Spectral gap of a quantum graph with seven vertices and 14 wires

The wires are AC, AE, BC, BD, EF of length 1; AB, AD, AG, BE, CF, CG, DF, EG, FG of length 2. The Hamiltonian is −d²/dx², with ψ continuous and outgoing slopes that add up to zero at each vertex, so λ₁ = 0. Bound the gap λ₂. How far does it fall when a wire is cut at its midpoint?

Bounds are rounded outwards (lower ones down, upper ones up). Percentages and ratios come from the printed bounds.

No single cut disconnects the graph, so rearrangement compares it with a ring of the same length 23: λ₂ ≥ 4π²/529 ≥ 0.0746.

From above, take ψ linear on each wire, with A = −2, B = −8, C = −1, D = −10, E = 2, F = 3, G = 11.

wire | ℓ | ∫ψ′² | ∫ψ | ∫ψ²
AB | 2 | 18 | −10 | 56
AC | 1 | 1 | −3/2 | 7/3
AD | 2 | 32 | −12 | 248/3
AE | 1 | 16 | 0 | 4/3
AG | 2 | 169/2 | 9 | 206/3
BC | 1 | 49 | −9/2 | 73/3
BD | 1 | 4 | −9 | 244/3
BE | 2 | 50 | −6 | 104/3
CF | 2 | 8 | 2 | 14/3
CG | 2 | 72 | 10 | 74
DF | 2 | 169/2 | −7 | 158/3
EF | 1 | 1 | 5/2 | 19/3
EG | 2 | 81/2 | 13 | 98
FG | 2 | 32 | 14 | 326/3
all | 23 | 985/2 | 1/2 | 2087/3

With its mean removed, λ₂ ≤ (985/2)/(2087/3 − (1/2)²/23) = 135930/192001 ≤ 0.7080.

On all such functions, ∫ψ′² − 0.69∫ψ² has the diagonal (1.66, 1.62, 1.62, 0.85, 1.62, 0.89, 0.16) and the off-diagonals −1.115 for ℓ = 1 and −0.73 for ℓ = 2. Of its pivots 1.66, 1.30, −1.11, 3.55, 2.17, 1.19, 0.095, one is negative, so these functions' gap exceeds 0.69. The rest of a general ψ vanishes at the vertices, adds its energy without a cross term, and costs at least π²/4. By Cauchy–Schwarz, 1/λ₂ ≤ 1/0.69 + 4/π², so λ₂ ≥ 0.5392. Dividing the wires into equal elements, the same two arguments give:

length | nodes | lower | upper | width/upper | time
1 | 16 | 0.589 | 0.628 | 6.2% | 1 ms
1/2 | 39 | 0.5952 | 0.6044 | 1.5% | 3 ms
1/4 | 85 | 0.5965 | 0.5988 | 0.38% | 4 ms
1/8 | 177 | 0.59682 | 0.59739 | 0.095% | 20 ms

On a wire of length ℓ, a solution of energy k² is fixed by its end values, which allows an exact count. The number of levels below k² is Σ⌊kℓ/π⌋ plus the number of negative Gaussian pivots of the vertex matrix with diagonal Σ cot kℓ and off-diagonals −1/sin kℓ.

Here every kℓ is below π, so only the pivots count.

k | pivots, A to G | count
0.7726 | 2.13, 1.63, −1.58, 4.59, 2.83, 1.51, 0.00015 | 1
0.77261 | 2.13, 1.63, −1.58, 4.59, 2.83, 1.51, −9.9×10⁻⁶ | 2

The count alone gives 0.596910 ≤ λ₂ ≤ 0.596927, and its lower bound is 8.0 times the first one.

A cut only removes a constraint, so it cannot raise λ₂. The same count is repeated for each wire.

cut | trial ψ at its vertices | new λ₂ ≥ | new λ₂ ≤ | change of midpoint
AG | −2, 11 | 0.41226 | 0.41227 | −31%
DF | −10, 3 | 0.38197 | 0.38198 | −36%
CG | −1, 11 | 0.42326 | 0.42327 | −29%
BE | −8, 2 | 0.46979 | 0.46980 | −21%
EG | 2, 11 | 0.45591 | 0.45592 | −24%
AD | −2, −10 | 0.46161 | 0.46162 | −23%
FG | 3, 11 | 0.43021 | 0.43022 | −28%
BC | −8, −1 | 0.43771 | 0.43772 | −27%
AB | −2, −8 | 0.54879 | 0.54880 | −8.1%
AE | −2, 2 | 0.49419 | 0.49420 | −17%
CF | −1, 3 | 0.51025 | 0.51026 | −15%
BD | −8, −10 | 0.44053 | 0.44054 | −26%
AC | −2, −1 | 0.56394 | 0.56395 | −5.5%
EF | 2, 3 | 0.47788 | 0.47789 | −20%

Among these, the largest fall is 36%, for DF.